Is the CCSD density matrix that of any state? Propynal (HCCCHO) with C2–C3 at 2.1 Å, (8e, 8o)

The model geometry is planar Cs, with these bond lengths in Å: C1–C2 1.20; C2–C3 1.43; C3–O 1.19; C1–H1 1.05; C3–H2 1.12. Angles: C2–C1–H1 180°, C1–C2–C3 180°, O–C3–C2 126°, H2–C3–C2 112°. From there C2–C3 is set to 2.1 Å, the pieces moving rigidly. H is the Coulomb Hamiltonian of 8 electrons in the 8 natural orbitals of a ¹A′ CASSCF/cc-pVDZ solution, with 10 inner orbitals (10 a′) kept full. This finite model is defined by its integrals in double precision, and its lower bounds say nothing about the continuum.

Orbitals (Cs labels; main atomic weights):
1 (a″): π(C1–C2); C2 2p 47%, C1 2p 47%
2 (a′): in-plane π(C1–C2); C1 2p 51%, C2 2p 49%
3 (a″): π(C3–O); O 2p 61%, C3 2p 33%
4 (a′): σ(C2–C3); C2 2p 34%, C2 2s 26%, C3 2p 26%
5 (a′): σ*(C2–C3); C3 2p 33%, C2 2p 20%, C2 2s 18%
6 (a″): π*(C3–O); C3 2p 54%, O 2p 32%
7 (a′): in-plane π*(C1–C2); C2 2p 51%, C1 2p 49%
8 (a″): π*(C1–C2); C2 2p 46%, C1 2p 41%

The determinant Φ with occupations |22220000⟩ lies at −189.4503 hartree. E is H's lowest singlet eigenvalue, in millihartree (mEh) from there, and −E will be called the correlation energy. Which positivity conditions do the CCSD moments break, and does that take the CCSD energy below E?

Energy bounds are rounded outwards (lower ones down, upper ones up), and the Hartree–Fock, MP2, CCSD and CCSD(T) energies towards E. The bounds' gaps, and the percentages that follow, come from the printed numbers.

⟨H⟩ is linear in the one- and two-electron density matrices (the moments), so its minimum under conditions that every state obeys is a lower bound, here certified in interval arithmetic. The minimizing moments are called the optimum. With annihilators a, occupations n = a†a and their total N, ⟨B†B⟩ ≥ 0 for any linear combination B of monomials aa (D), a†a† (Q) or a†a (G). For aaa (T1) or a†aa (T2), the three-electron terms cancel in ⟨B†B + BB†⟩ ≥ 0. The moments are spin-invariant, and obey the sum rules ⟨X(N − 8)⟩ = ⟨XS_z⟩ = 0 for X = 1 or a†a.

Full CI (900 ¹A′ functions) gives a state Ψ with the leading weights |22220000⟩ 0.858, |22202000⟩ 0.034, |22020200⟩ 0.026, |20220020⟩ 0.015, |11220011⟩ 0.015, |02220002⟩ 0.0099. Ψ proves E ≤ −150.700 and is numerically exact, so a lower bound's gap to that is its own slack. MP2, CCSD (iterated from the CISD amplitudes) and CCSD(T) are floating-point values for the same H, on the restricted Hartree–Fock solution that Φ relaxes to. Its HOMO–LUMO gap is 0.57 hartree. In mEh from Φ, it lies at −0.674, MP2 at −108.429, CCSD at −149.593 and CCSD(T) at −149.941.

The CCSD moments are symmetrized matrix elements between its left (Λ) and right states. They obey the sum rules and give its energy, but since the two states differ, squares need not be positive. Like the optima, they are uncertified. In this selection, n with no arrow counts both spins, and S is an orbital's spin.
rounded mean of | Ψ | CCSD | DQG+T1+T2 | DQG
n₁ | 1.934 | 1.937 | 1.932 | 1.923
n₂ | 1.934 | 1.937 | 1.932 | 1.921
n₃ | 1.922 | 1.922 | 1.921 | 1.917
n₄ | 1.907 | 1.907 | 1.906 | 1.893
n₅ | 0.092 | 0.092 | 0.093 | 0.109
n₆ | 0.080 | 0.079 | 0.081 | 0.087
n₇ | 0.066 | 0.064 | 0.068 | 0.077
n₈ | 0.064 | 0.062 | 0.066 | 0.073
a†₅↑a†₅↓a₄↓a₄↑ | −0.191 | −0.192 | −0.191 | −0.206
a†₆↑a†₆↓a₃↓a₃↑ | −0.166 | −0.167 | −0.167 | −0.171
a†₇↑a†₇↓a₂↓a₂↑ | −0.132 | −0.130 | −0.133 | −0.144
S₂·S₇ | −0.013 | −0.012 | −0.013 | −0.015
S₁·S₈ | −0.010 | −0.010 | −0.010 | −0.013

An eigenvalue is the least value of a condition's mean square over B with coefficients of norm 1. For the CCSD moments:
condition | eigenvalue | its operator B
D | −0.00043 | 0.72 a₅↓a₅↑ − 0.48 a₇↓a₇↑ − 0.42 a₈↓a₈↑ − 0.14 a₆↓a₆↑ + 0.13 a₄↓a₄↑ + …
Q | −0.00042 | 0.61 a†₄↑a†₄↓ − 0.56 a†₂↑a†₂↓ − 0.51 a†₁↑a†₁↓ − 0.12 a†₃↑a†₃↓ + 0.12 a†₅↑a†₅↓ + …
G | −0.00049 | 0.45 a†₄↑a₅↑ − 0.45 a†₄↓a₅↓ − 0.36 a†₂↑a₇↑ + 0.36 a†₂↓a₇↓ + 0.33 a†₁↑a₈↑ + …
T1 | above −10⁻⁵ | –
T2 | −0.00058 | 0.56 n₅↓a₄↑ + 0.55 n₅↑a₄↑ − 0.29 a†₄↓a₅↓a₅↑ − 0.27 n₄↓a₄↑ − 0.15 a†₈↑a₅↑a₁↑ + …

CCSD violates D, for example on orbitals 4 [σ(C2–C3)] and 5 [σ*(C2–C3)]. Take B₁ = a₄↓a₄↑ and B₂ = a₅↓a₅↑.
rounded mean of | Ψ | CCSD
B₁†B₁ = n₄↑n₄↓ | 0.94620 | 0.94577
B₂†B₂ = n₅↑n₅↓ | 0.03871 | 0.03863
B₁†B₂ = a†₄↑a†₄↓a₅↓a₅↑ | −0.19070 | −0.19152
In the last column the cross term's size exceeds the Cauchy–Schwarz limit √(0.94577×0.03863) = 0.19114. For B = B₁ + 5B₂, ⟨B†B⟩ = 0.94577 + 25×0.03863 − 10×0.19152 = −0.00368, against 0.00695 in Ψ.

CCSD violates Q, for example on orbitals 1 [π(C1–C2)], 2 [in-plane π(C1–C2)] and 7 [in-plane π*(C1–C2)]. Take B₁ = a†₇↑a†₇↓, B₂ = a†₂↑a†₂↓ and B₃ = a†₁↑a†₁↓.
rounded mean of | Ψ | CCSD
B₁†B₁ = (1−n₇↑)(1−n₇↓) = 1 − n₇↑ − n₇↓ + n₇↑n₇↓ | 0.95301 | 0.95414
B₂†B₂ = (1−n₂↑)(1−n₂↓) = 1 − n₂↑ − n₂↓ + n₂↑n₂↓ | 0.01906 | 0.01783
B₃†B₃ = (1−n₁↑)(1−n₁↓) = 1 − n₁↑ − n₁↓ + n₁↑n₁↓ | 0.01714 | 0.01591
B₁†B₂ = a₇↓a₇↑a†₂↑a†₂↓ = a†₂↑a†₂↓a₇↓a₇↑ | −0.13152 | −0.13024
B₁†B₃ = a₇↓a₇↑a†₁↑a†₁↓ = a†₁↑a†₁↓a₇↓a₇↑ | −0.01571 | −0.01565
B₂†B₃ = a₂↓a₂↑a†₁↑a†₁↓ = a†₁↑a†₁↓a₂↓a₂↑ | 0.00416 | 0.00429
For B = B₁ + 7B₂ − B₃, the last column gives ⟨B†B⟩ = 0.95414 + 49×0.01783 + 0.01591 − 14×0.13024 + 2×0.01565 − 14×0.00429 = −0.00840, against 0.03599 in Ψ.

CCSD violates G, for example on orbitals 2 [in-plane π(C1–C2)], 4 [σ(C2–C3)], 5 [σ*(C2–C3)] and 7 [in-plane π*(C1–C2)]. Take B₁ = a†₅↑a₂↓, B₂ = a†₇↑a₄↓ and B₃ = a†₂↑a₅↓.
rounded mean of | Ψ | CCSD
B₁†B₁ = n₂↓(1−n₅↑) = n₂↓ − n₂↓n₅↑ | 0.92433 | 0.92372
B₂†B₂ = n₄↓(1−n₇↑) = n₄↓ − n₄↓n₇↑ | 0.92382 | 0.92326
B₃†B₃ = (1−n₂↑)n₅↓ = n₅↓ − n₂↑n₅↓ | 0.00323 | 0.00166
B₁†B₂ = a†₂↓a₅↑a†₇↑a₄↓ = −a†₂↓a†₇↑a₅↑a₄↓ | 0.00098 | 0.00096
B₁†B₃ = a†₂↓a₅↑a†₂↑a₅↓ = −a†₂↑a†₂↓a₅↓a₅↑ | 0.00808 | 0.00751
B₂†B₃ = a†₄↓a₇↑a†₂↑a₅↓ = a†₂↑a†₄↓a₇↑a₅↓ | 0.04000 | 0.03939
For B = B₁ + 3B₂ − 73B₃, the last column gives ⟨B†B⟩ = 0.92372 + 9×0.92326 + 5329×0.00166 + 6×0.00096 − 146×0.00751 − 438×0.03939 = −0.26432, against 7.75758 in Ψ.

The lower bounds L are:
conditions | L | gap over −E | seconds
DQ | −1493.729 | 891% | 0.6
DQG | −165.026 | 9.5% | 0.5
DQG+T1 | −155.278 | 3.0% | 1.2
DQG+T1+T2 | −151.705 | 0.67% | 8.7
Each comes with an identity ⟨H⟩ − L = a sum of squares, which holds for any moments that obey the sum rules. Split by condition, the certificates found give, in mEh:
certificate | moments | D | Q | G | T1 | T2 | rounding | ⟨H⟩ − L
DQ | Ψ | 917.145 | 425.883 | – | – | – | 0.001 | 1343.029
DQ | CCSD | 918.229 | 425.907 | – | – | – | 0.000 | 1344.136
DQG | Ψ | 1.590 | 1.660 | 11.074 | – | – | 0.002 | 14.326
DQG | CCSD | 1.553 | 1.581 | 12.299 | – | – | 0.000 | 15.433
DQG+T1 | Ψ | 0.540 | 0.317 | 2.561 | 1.158 | – | 0.002 | 4.578
DQG+T1 | CCSD | 0.031 | 0.090 | 4.332 | 1.232 | – | 0.000 | 5.685
DQG+T1+T2 | Ψ | 0.022 | 0.024 | 0.478 | 0.002 | 0.477 | 0.002 | 1.005
DQG+T1+T2 | CCSD | −0.025 | 0.001 | 1.547 | 0.003 | 0.586 | 0.000 | 2.112

CCSD is at least 1.107 mEh above E (about 0.73% of −E), although no state has its moments. CCSD(T) is at least 0.759 mEh above E (about 0.50% of −E). MP2 is at least 42.271 mEh above E (about 28% of −E).